Charge transfer with three strictly correlated electrons on 8 sites of a honeycomb lattice

A finite lattice model has three electrons, at most one per site. Along two unit vectors at 60°, the sites are A (3,0), B (1,1), C (2,1), D (0,2), E (2,2), F (3,2), G (1,3), H (3,3):

      A
   B C
  D   E F
     G   H

The Coulomb pair energy 60/r is rounded to w = 60, 35, 30, 23, 20, 17, 17 at squared distances r² = 1, 3, 4, 7, 9, 12, 13. For 0 ≤ x ≤ 0.8 the mean occupations are ρ = A 0.7, B 0.3, C 0.4, D 0.2, E 0.8 − x, F 0.3, G 0.3, H x. A plan is a mixture of configurations (lists of occupied sites) with these means, and V(x) is the least mean repulsion of any plan.

The pair energies are
   B  C  D  E  F  G  H
A 35 60 23 35 30 23 20
B    60 60 35 23 30 17
C       35 60 35 35 23
D          30 20 35 17
E             60 60 35
F                35 60
G                   30

Lower bounds. For a potential u on the sites, let c be the least of repulsion minus summed u over the 56 configurations. Averaging over a plan gives V(x) ≥ c + Σ u_i ρ_i(x), a line of slope u_H − u_E. Each u below is optimal at the stated x, and a configuration that attains c is in brackets.
1. At x = 0, u = (37, 17, 67, 0, 80, 37, 30, 0) has c = 105 − 134 = −29 (ABE) and Σuρ = 141.9 − 80x, so V ≥ 112.9 − 80x.
2. At x = 0.8, u = (30, 14, 45, 0, 32, 45, 15, 30) has c = 72 − 74 = −2 (ABH) and Σuρ = 86.8 − 2x, so V ≥ 84.8 − 2x.
3. Lines 1 and 2 cross at x ≈ 0.36, where u = (30, 17, 49, 0, 36, 19, 15, 2) has c = 105 − 83 = 22 (ABE) and Σuρ = 84.7 − 34x, so V ≥ 106.7 − 34x.
4. Lines 1 and 3 cross at x ≈ 0.13, where u = (39, 17, 67, 0, 56, 26, 19, 2) has c = 105 − 112 = −7 (ABE) and Σuρ = 117.5 − 54x, so V ≥ 110.5 − 54x.
5. Lines 2 and 3 cross at x ≈ 0.68, where u = (29, 15, 46, 0, 33, 18, 14, 2) has c = 88 − 62 = 26 (ABF) and Σuρ = 79.2 − 31x, so V ≥ 105.2 − 31x.
6. Lines 1 and 4 cross at x ≈ 0.09, where u = (39, 17, 67, 0, 78, 37, 30, 2) has c = 105 − 134 = −29 (ABE) and Σuρ = 141.7 − 76x, so V ≥ 112.7 − 76x.
7. Lines 3 and 4 cross at x = 0.19, where u = (37, 17, 65, 0, 52, 24, 17, 2) has c = 105 − 106 = −1 (ABE) and Σuρ = 110.9 − 50x, so V ≥ 109.9 − 50x.
8. Lines 2 and 5 cross at x ≈ 0.70, where u = (30, 15, 46, 0, 33, 45, 15, 29) has c = 88 − 90 = −2 (ABF) and Σuρ = 88.3 − 4x, so V ≥ 86.3 − 4x.

Upper bounds. At both ends, and wherever the highest line changes, a plan attains it:
x = 0: 0.3 ABE + 0.2 ADE + 0.2 CFG + 0.1 ACE + 0.1 AEG + 0.1 CEF costs 0.3·105 + 0.2·88 + 0.2·105 + 0.1·155 + 0.1·118 + 0.1·155 = 112.9.
Lines 1 and 6, x = 0.2/4 = 0.05: 0.3 ABE + 0.25 CFG + 0.2 ADE + 0.1 ACE + 0.05 AEF + 0.05 AEG + 0.05 CEH costs 0.3·105 + 0.25·105 + 0.2·88 + 0.1·155 + 0.05·125 + 0.05·118 + 0.05·118 = 108.9.
Lines 6 and 4, x = 2.2/22 = 0.1: 0.3 ABE + 0.3 CFG + 0.2 ADE + 0.1 ACE + 0.1 AEH costs 0.3·105 + 0.3·105 + 0.2·88 + 0.1·155 + 0.1·90 = 105.1.
Lines 4 and 7, x = 0.6/4 = 0.15: 0.3 ABE + 0.25 CFG + 0.2 ADE + 0.1 AEH + 0.05 ACF + 0.05 ACG + 0.05 CEH costs 0.3·105 + 0.25·105 + 0.2·88 + 0.1·90 + 0.05·125 + 0.05·118 + 0.05·118 = 102.4.
Lines 7 and 3, x = 3.2/16 = 0.2: 0.3 ABE + 0.3 CFG + 0.2 ADE + 0.1 ACH + 0.1 AEH costs 0.3·105 + 0.3·105 + 0.2·88 + 0.1·103 + 0.1·90 = 99.9.
Lines 3 and 5, x = 1.5/3 = 0.5: 0.3 ABF + 0.3 CGH + 0.2 ADE + 0.1 ACH + 0.1 AEH costs 0.3·88 + 0.3·88 + 0.2·88 + 0.1·103 + 0.1·90 = 89.7.
Lines 5 and 8, x = 18.9/27 = 0.7: 0.3 CGH + 0.2 ABH + 0.2 ADF + 0.1 ABF + 0.1 ACH + 0.1 AEH costs 0.3·88 + 0.2·72 + 0.2·73 + 0.1·88 + 0.1·103 + 0.1·90 = 83.5.
Lines 8 and 2, x = 1.5/2 = 0.75: 0.3 ABH + 0.25 CGH + 0.2 ADF + 0.1 ACH + 0.05 AEH + 0.05 AFG + 0.05 CFH costs 0.3·72 + 0.25·88 + 0.2·73 + 0.1·103 + 0.05·90 + 0.05·88 + 0.05·118 = 83.3.
x = 0.8: 0.3 ABH + 0.2 ADF + 0.2 CGH + 0.1 ACH + 0.1 AGH + 0.1 CFH costs 0.3·72 + 0.2·73 + 0.2·88 + 0.1·103 + 0.1·73 + 0.1·118 = 83.2.
Mixing neighbouring plans attains it in between, so V is exact throughout. Its greatest sag below its end-to-end chord is 5.58, and relative to that the largest gap was 186% with 2 lines, 20% with 3, 9.9% with 4, 3.0% with 5, 2.9% with 6 and 1.7% with 7.

At a kink two potentials are optimal, so their difference stops a combination of counts n from fluctuating:
x | slope | in every optimal plan
0.05 | −80 → −76 | n(AH) − n(E) = 0
0.1 | −76 → −54 | 2n(E) + n(FG) = 2
0.15 | −54 → −50 | n(BDH) − n(E) = 0
0.2 | −50 → −34 | 16n(CE) + 7n(A) + 5n(F) + 2n(G) = 23, and also n(CE) = 1
0.5 | −34 → −31 | n(DH) − n(B) − 2n(CE) = −1, and also n(BCE) = 1
0.7 | −31 → −4 | 27n(FH) + n(AG) = 28
0.75 | −4 → −2 | n(H) − n(BCE) = 0
For any bias b between −31 and −4, V(x) − bx is least at x = 0.7.